Two qubits with ZZ coupling, and two modes with anisotropic and longitudinal coupling

With Pauli matrices X, Y, Z and untruncated oscillators a and b, in units of a's quantum,
H = 0.25(Z₁ + Z₂) − 0.5Z₁Z₂ + a†a + 1.5b†b + [(0.6X₁ − 0.3iY₁)a† + h.c.] + 0.4(Z₁ + Z₂)(b + b†).
Bound the ground energy E from below, by sums of squares and by constraints on the ground state's moments.

Bounds are rounded outwards (lower ones down, upper ones up). Gaps and percentages come from the printed numbers, unless stated otherwise.

H is real and commutes with Z₂ and Z₁(−1)^(a†a). A Ritz state with up to 8 quanta gives E ≤ −1.46391829, which is S ≈ 0.464 below the uncoupled level at −1.000. Dropping the squares A†A with A = 0.6X₁ − 0.3iY₁ + a and 1.5A†A with A = (4/15)(Z₁ + Z₂) + b leaves −199/300 − 0.11Z₁ + 0.25Z₂ − (107/150)Z₁Z₂, so E ≥ −1.5167, a gap of 0.11 S.

Any other squares A†A may be dropped too, if what remains acts on the qubits alone. Letting A combine a, a†, b, b† and qubit operators of the same symmetry gives −1.4696, closing 89% of that gap. Further terms in A, the best pair first, with the runners-up in brackets:
iY₁b and iY₁b†: −1.4660, 96% closed (in their place, the pair with iY₁Z₂b would reach about −1.4660 and that with iY₁a −1.4660).
X₁Z₂b and X₁Z₂b†: −1.46451, 99% closed (in their place, the pair with X₁b would reach about −1.46451 and that with Z₁Z₂a −1.46514).
Z₁a and Z₁a†: −1.46408, 99.7% closed (in their place, the pair with Z₁Z₂a would reach about −1.46408 and that with Z₂a −1.46451).

Pruned and rounded, such a certificate is H = R + Σ Qᵢⱼvᵢ†vⱼ, with Q positive semidefinite and given by its lower triangle:
v = (X₁, iY₁, iY₁Z₂, a, a†, Z₁a, iY₁b, iY₁b†, X₁Z₂b),
Q = [0.662; −0.198, 0.149; 0.177, −0.008, 0.368; 0.515, −0.309, 0.053, 0.978; 0.085, −0.009, 0.053, 0, 0.021; 0, 0, 0, 0, 0, 0.001; −0.37, −0.013, 0.391, −0.001, −0.041, 0, 1.461; −0.025, 0.013, −0.005, −0.041, −0.001, 0, 0, 0.002; 0.014, 0, −0.005, 0, 0, 0, 0, 0, 0.037].
Expanding reproduces H's terms with oscillators, here up to adjoints:
X₁a: 0.515 + 0.085 = 0.6
iY₁a: 0.309 − 0.009 = 0.3
Z₁b: 0.37 + 0.025 + 0.005 = 0.4
Z₂b: 0.014 + 0.391 − 0.005 = 0.4
a†a: 0.978 + 0.021 + 0.001 = 1
b†b: 1.461 + 0.002 + 0.037 = 1.5
b: −0.013 + 0.013 = 0
iY₁Z₂a: −0.053 + 0.053 = 0
iY₁ab: 0.041 − 0.041 = 0
iY₁b†a: 0.001 − 0.001 = 0
What remains is R = −1.202 − 0.146Z₁ + 0.266Z₂ − 0.146Z₁Z₂, whose lowest eigenvalue gives E ≥ −1.468. This short version closes 92% of the first gap.

Allowing every A that is linear in the oscillators is the same as minimizing ⟨H⟩ over moments of degree 2 with all ⟨A†A⟩ ≥ 0, and gives −1.46408. An eigenstate also has ⟨[H, O]⟩ = 0, which that optimum violates. Of the most violated cases, these four gain most, with shares from unrounded bounds:
[H, X₁Z₂a] = −0.6Z₂ − 0.3Z₁Z₂ − iY₁a − X₁Z₂a + 0.5iY₁Z₂a + 0.6(Z₁Z₂a² − Z₁Z₂a†a) + 0.8i(Y₁Z₂ab + Y₁Z₂b†a) has the mean −6.5e-4. Imposed alone, it closes under 1% of what is left.
[H, X₁a] = −0.6 − 0.3Z₁ − X₁a + 0.5iY₁a − iY₁Z₂a + 0.6(Z₁a² − Z₁a†a) + 0.8i(Y₁ab + Y₁b†a) has the mean 6.5e-4. Imposed alone, it closes under 1% of what is left.
[H, Z₁Z₂b] = −0.4(Z₁ + Z₂) − 1.5Z₁Z₂b − 0.6(X₁Z₂ab − X₁Z₂a†b) − 1.2i(Y₁Z₂ab + Y₁Z₂a†b) has the mean −4.5e-4. Imposed alone, it closes under 1% of what is left.
[H, Z₁b] = −0.4 − 0.4Z₁Z₂ − 1.5Z₁b − 0.6(X₁ab − X₁a†b) − 1.2i(Y₁ab + Y₁a†b) has the mean 4.5e-4. Imposed alone, it closes under 1% of what is left.
A ground state has ⟨O†[H, O]⟩ ≥ 0 as well, since O cannot lower its energy. The cases that limit the fourth moments are
O = a²: ⟨1.2X₁a†²a − 0.6iY₁a†²a + 2a†²a²⟩ ≤ 0.
O = ab: ⟨0.4(Z₁a†b†a + Z₂a†b†a) + 0.6X₁a†b†b − 0.3iY₁a†b†b + 2.5a†b†ab⟩ ≤ 0.
O = b²: ⟨0.8(Z₁b†²b + Z₂b†²b) + 3b†²b²⟩ ≤ 0.

In the table O runs over the products whose commutator fits the degree, and ⟨Oᵢ†[H, Oⱼ]⟩ is a positive matrix.
constraints | moments | lower bound | gap/S | time
degree 2: squares | 35 | −1.46408 | 3.5e-4 | 20 ms
and [H, O] | 35 | −1.46403 | 2.4e-4 | 20 ms
and O†[H, O] | 35 | −1.46403 | 2.4e-4 | 40 ms
degree 4: squares alone | 151 | −1.46408 | 3.5e-4 | 0.1 s
and O†[H, O] for O = a², ab, b² | 151 | −1.4639196 | 2.8e-6 | 0.1 s
and [H, O] | 151 | −1.46391904 | 1.6e-6 | 0.1 s
and O†[H, O] | 151 | −1.46391856* | 5.8e-7 | 0.3 s
*Proved, but the solver was too inaccurate to tell whether these constraints give more.
Squares of degree 4 alone gain nothing, as their quartic terms cannot cancel. The solver's residuals are bounded with the ground state's ‖aᵏψ‖ ≤ 0.9ᵏ and ‖bᵏψ‖ ≤ (8/15)ᵏ, which follow from taking those powers for O. Maximizing ⟨H⟩ under the last row's constraints gives E ≤ −1.4639180 with no trial state.

With ⟨H⟩ held below the Ritz bound, the sixth row encloses these moments of the equal mixture of ground states:
moment | first row's optimum (uncertified) | proved
⟨Z₁⟩ | −0.968 | [−0.9685, −0.9684]
⟨Z₂⟩ | −1.000 | [−1.0000, −0.9999]
⟨Z₁Z₂⟩ | 0.968 | [0.9684, 0.9685]
⟨X₁a⟩ | −0.138 | [−0.1370, −0.1369]
⟨iY₁a⟩ | 0.109 | [0.1087, 0.1088]
⟨Z₁b⟩ | −0.514 | [−0.5144, −0.5143]
⟨Z₂b⟩ | −0.525 | [−0.5250, −0.5249]
⟨a²⟩ | 0.116 | [0.1147, 0.1149]
⟨a†a⟩ | 0.029 | [0.0286, 0.0287]